The order of the low levels of BeHeH⁵⁺ (isosceles triangle with apex angle 120°, R = 1 bohr)

Two electrons move in the continuum around fixed nuclei: He and H are each a distance R from Be, at an angle of 120°, where R = 1. In atomic units Ĥ = h₁ + h₂ + 1/r₁₂, with h = −∇²/2 − 2/r_He − 4/r_Be − 1/r_H. Energies omit the nuclear repulsion, 4/1 + 8/1 + 2/1.732 ≈ 13.155. The point group is Cs, with He at (0.80, 0, 0), Be at (−0.19, −0.16, 0) and H at (−0.82, 0.62, 0). Levels are numbered 1¹A′, 2¹A′, … in each sector. How much of their order can be proved?

Bounds are rounded outwards (lower ones down, upper ones up). Gaps come from the printed numbers.

The states of h below −1.9 are counted by the eigenvalues above 1 of its Birman–Schwinger kernel. Expanding that in 1518 Sturmians, with a bound on the rest, shows that eigenvalue number 15 is at most 0.941, so there are only 14: 10×a′ + 4×a″. Gaussian orbitals |i⟩ approximate those, and 8×a′ + 3×a″ more allow for correlation. Bounds on their residuals prove h ≥ Σ eᵢ|i⟩⟨i| − 1.9(1 − P), where P projects on all 25. These are the main ones used below, with their radius about the centre of charge, their mean inverse distance from each kind of centre (which shows where they sit) and their e:

orbital | √⟨r²⟩ | ⟨1/r_He⟩ | ⟨1/r_Be⟩ | ⟨1/r_H⟩ | e
1a′ | 0.487 | 1.05 | 3.96 | 1.00 | −11.038
2a′ | 0.949 | 2.29 | 1.25 | 0.66 | −6.030
3a′ | 1.10 | 0.76 | 1.24 | 1.51 | −4.780
1a″ | 1.10 | 0.88 | 1.19 | 0.78 | −4.349
4a′ | 1.3 | 0.72 | 1.18 | 0.80 | −3.988
5a′ | 1.5 | 0.97 | 0.85 | 0.74 | −2.975

Without repulsion a configuration has its bare energy, the sum of its e. A state with an electron outside P is only known to lie above −11.038 − 1.9 = −12.938, a ceiling on every bound from these orbitals. Bazley's projection restores part of the repulsion: by Cauchy–Schwarz, 1/r₁₂ is at least the operator that is (Q r₁₂ Q)⁻¹ on a set Q of configurations and 0 elsewhere, so that replacement lowers every level. Here Q holds all 625 products, and the true Ĥ in the same space gives upper bounds (9.2 s). Each gap is relative to the level's distance below the one-electron ion at −11.036.

level | leading configuration (uncertified) | its bare energy | lower | upper | gap
1¹A′ | (1a′)² 98% | −11.038 − 11.038 = −22.076 | −19.954 | −19.744 | 2.4%
1³A′ | 1a′ 2a′ over 99% | −11.038 − 6.030 = −17.068 | −16.088 | −16.069 | 0.38%
2¹A′ | 1a′ 2a′ 97% | −11.038 − 6.030 = −17.068 | −15.901 | −15.833 | 1.4%
2³A′ | 1a′ 3a′ 98% | −11.038 − 4.780 = −15.818 | −14.848 | −14.827 | 0.55%
3¹A′ | 1a′ 3a′ 96% | −11.038 − 4.780 = −15.818 | −14.707 | −14.645 | 1.7%
1³A″ | 1a′ 1a″ 98% | −11.038 − 4.349 = −15.387 | −14.408 | −14.386 | 0.66%
1¹A″ | 1a′ 1a″ 96% | −11.038 − 4.349 = −15.387 | −14.298 | −14.249 | 1.5%
3³A′ | 1a′ 4a′ 97% | −11.038 − 3.988 = −15.026 | −14.139 | −14.118 | 0.68%
4¹A′ | 1a′ 4a′ 94% | −11.038 − 3.988 = −15.026 | −14.026 | −13.965 | 2.1%
4³A′ | 1a′ 5a′ 83% | −11.038 − 2.975 = −14.013 | −13.284 | −13.250 | 1.5%
5¹A′ | 1a′ 5a′ 75% | −11.038 − 2.975 = −14.013 | −13.273 | −13.235 | 1.7%

The same calculation puts every other level at −13.178 or above, so exactly 6·1 + 5·3 = 21 states lie lower, counting each level's spin and spatial degeneracy. The proved order is 1¹A′ < 1³A′ < 2¹A′ < 2³A′ < 3¹A′ < 1³A″ < 1¹A″ < 3³A′ < 4¹A′ < {4³A′, 5¹A′}, with overlapping enclosures in braces.

Separate Temple–Lehmann bounds with correlated Gaussians narrow 1¹A′ to [−19.7567513, −19.7567246], 1³A′ to [−16.071728, −16.071331], 2¹A′ to [−15.8476, −15.8410], 3¹A′ to [−14.671, −14.655], 1³A″ to [−14.390723, −14.390069] and 4¹A′ to [−14.008, −13.978].

Where one configuration makes up at least half of both a triplet and a singlet of the same symmetry, the best of these enclosures test Hund's rule. The means are those of the pure configuration in each spin:

configuration | levels | ⟨r₁₂⟩ | ⟨1/r₁₂⟩ | singlet − triplet | lower level
1a′ 2a′ | 1³A′, 2¹A′ | 1.12, 1.03 | 1.02, 1.28 | [0.223731, 0.230728] | triplet
1a′ 3a′ | 2³A′, 3¹A′ | 1.15, 1.06 | 1.02, 1.25 | [0.156, 0.193] | triplet
1a′ 1a″ | 1³A″, 1¹A″ | 1.14, 1.05 | 1.04, 1.24 | [0.092069, 0.141723] | triplet
1a′ 4a′ | 3³A′, 4¹A′ | 1.26, 1.21 | 0.941, 1.15 | [0.110, 0.161] | triplet
1a′ 5a′ | 4³A′, 5¹A′ | 1.48, 1.46 | 0.802, 0.859 | [−0.023, 0.049] | undecided